A particle in a polyiamond of 26 triangles

▲A ▼B ·· ·· ·· ·· ·· ·· ··
▼C ▲D ▼E ▲F ·· ·· ·· ·· ··
▲G ▼H ▲I ▼J ▲K ▼L ▲M ▼N ··
▼O ▲P ▼Q ▲R ▼S ▲T ▼U ▲V ▼W
·· ·· ·· ▼X ·· ·· ▲Y ▼Z ··

These equilateral triangles of side 1 are joined along their common edges. Bound the lowest eigenvalue λ₁ of the continuum −∇² with hard walls. Is the uncorrected Crouzeix–Raviart level a lower bound?

Bounds are rounded outwards (lower ones down, upper ones up), and the tabulated levels μ are rounded down. Gaps and percentages come from the printed numbers.

The area is 13√3/2, so Faber–Krahn gives λ₁ ≥ 1.613. Along the three lattice directions, chord lengths ℓ are at most (5, 4, 3) in Q and R; (4, 4, 3) in H and I; (5, 3, 3) in S. Each chord costs at least π²/ℓ², |∇ψ|² is 2/3 of the three squared derivatives' sum, and no triangle, listed or not, has a smaller Σ1/ℓ² than the first, so λ₁ ≥ (2π²/3)(1/25 + 1/16 + 1/9) ≥ 1.405.

Crouzeix–Raviart functions are linear on each triangle and match only at edge midpoints. Their lowest level μ obeys μu = 16u − 4s, where s sums u over the other edges of an edge's two triangles. By Collatz–Wielandt, the largest s/u for any positive u on the 29 inner edges bounds μ from below:

edge | u | s | s/u ≤
AB | 3 | 10 | 3.334
AC | 10 | 3 + 31 = 34 | 3.400
CD | 31 | 10 + 35 + 60 = 105 | 3.388
DE | 35 | 31 + 60 + 29 = 120 | 3.429
DH | 60 | 31 + 35 + 50 + 89 = 205 | 3.417
EF | 29 | 35 + 64 = 99 | 3.414
FJ | 64 | 29 + 99 + 90 = 218 | 3.407
GH | 50 | 60 + 22 + 89 = 171 | 3.420
GO | 22 | 50 + 24 = 74 | 3.364
HI | 89 | 60 + 50 + 99 + 96 = 305 | 3.427
IJ | 99 | 64 + 89 + 96 + 90 = 339 | 3.425
IQ | 96 | 89 + 99 + 59 + 82 = 329 | 3.428
JK | 90 | 64 + 99 + 61 + 84 = 308 | 3.423
KL | 61 | 90 + 84 + 35 = 209 | 3.427
KS | 84 | 90 + 61 + 79 + 58 = 288 | 3.429
LM | 35 | 61 + 21 + 35 = 117 | 3.343
MN | 21 | 35 + 35 = 70 | 3.334
MU | 35 | 35 + 21 + 36 + 28 = 120 | 3.429
OP | 24 | 22 + 59 = 81 | 3.375
PQ | 59 | 96 + 24 + 82 = 202 | 3.424
QR | 82 | 96 + 59 + 79 + 47 = 281 | 3.427
RS | 79 | 84 + 82 + 47 + 58 = 271 | 3.431
RX | 47 | 82 + 79 = 161 | 3.426
ST | 58 | 84 + 79 + 36 = 199 | 3.432
TU | 36 | 35 + 58 + 28 = 121 | 3.362
UV | 28 | 35 + 36 + 12 + 13 = 96 | 3.429
VW | 12 | 28 + 13 = 41 | 3.417
VZ | 13 | 28 + 12 + 4 = 44 | 3.385
YZ | 4 | 13 | 3.250

So μ ≥ 16 − 4×199/58 = 66/29, from ST. Liu's bound 1/λ₁ ≤ 1/μ + (0.1893h)² allows for what such functions miss on triangles of side h. With h = 1 it gives λ₁ ≥ 2.104. From above, take a continuous piecewise linear ψ with these values on the lattice with h = 1/2, where dots lie on the wall:

     ·   ·   ·
   ·   0   ·
 ·   1   ·   ·   ·
   ·   4   8   7   ·
     ·  11  15  12   ·   ·   ·   ·   ·
   ·  10  18  20  15   9   5   2   ·
 ·   6  14  19  19  15  10   5   ·   ·   ·
   ·   6  11  14  12   9   5   2   1   ·
     ·   ·   ·   5   ·   ·   ·   1   ·
               ·   ·       ·   0   ·
                 ·       ·   ·   ·

With Σψ² = 3717 and Σψψ′ = 9195 over neighbouring pairs, λ₁ ≤ 32(11151 − 9195)/(11151 + 9195) ≤ 3.077. On finer meshes, the same two methods give:

h | edges | μ | lower | upper | gap/upper | time
1/2 | 136 | 2.6297 | 2.569 | 3.066 | 16% | 40 ms
1/4 | 584 | 2.740 | 2.723 | 2.881 | 5.5% | 30 ms
1/8 | 2416 | 2.77903 | 2.7747 | 2.8254 | 1.8% | 90 ms
1/16 | 9824 | 2.7923 | 2.7912 | 2.8082 | 0.61% | 0.8 s (also bounding λ₂ to λ₅)

Given λ₂ ≥ 4.97 from the last mesh, Lehmann–Goerisch with 2961 quartic functions narrows this to 2.799578 ≤ λ₁ ≤ 2.799644.

At h = 1, μ ≈ 2.315. With λ₁ ≈ 2.7996, and from h = 1 to 1/16, μ/λ₁ − 1 is −17%, −6.1%, −2.1%, −0.73% and −0.26%. So μ isn't seen to exceed λ₁ on these meshes, though only Liu's term guarantees a bound. That term accounts for 26% of the slack at h = 1/2 and 13% at 1/16.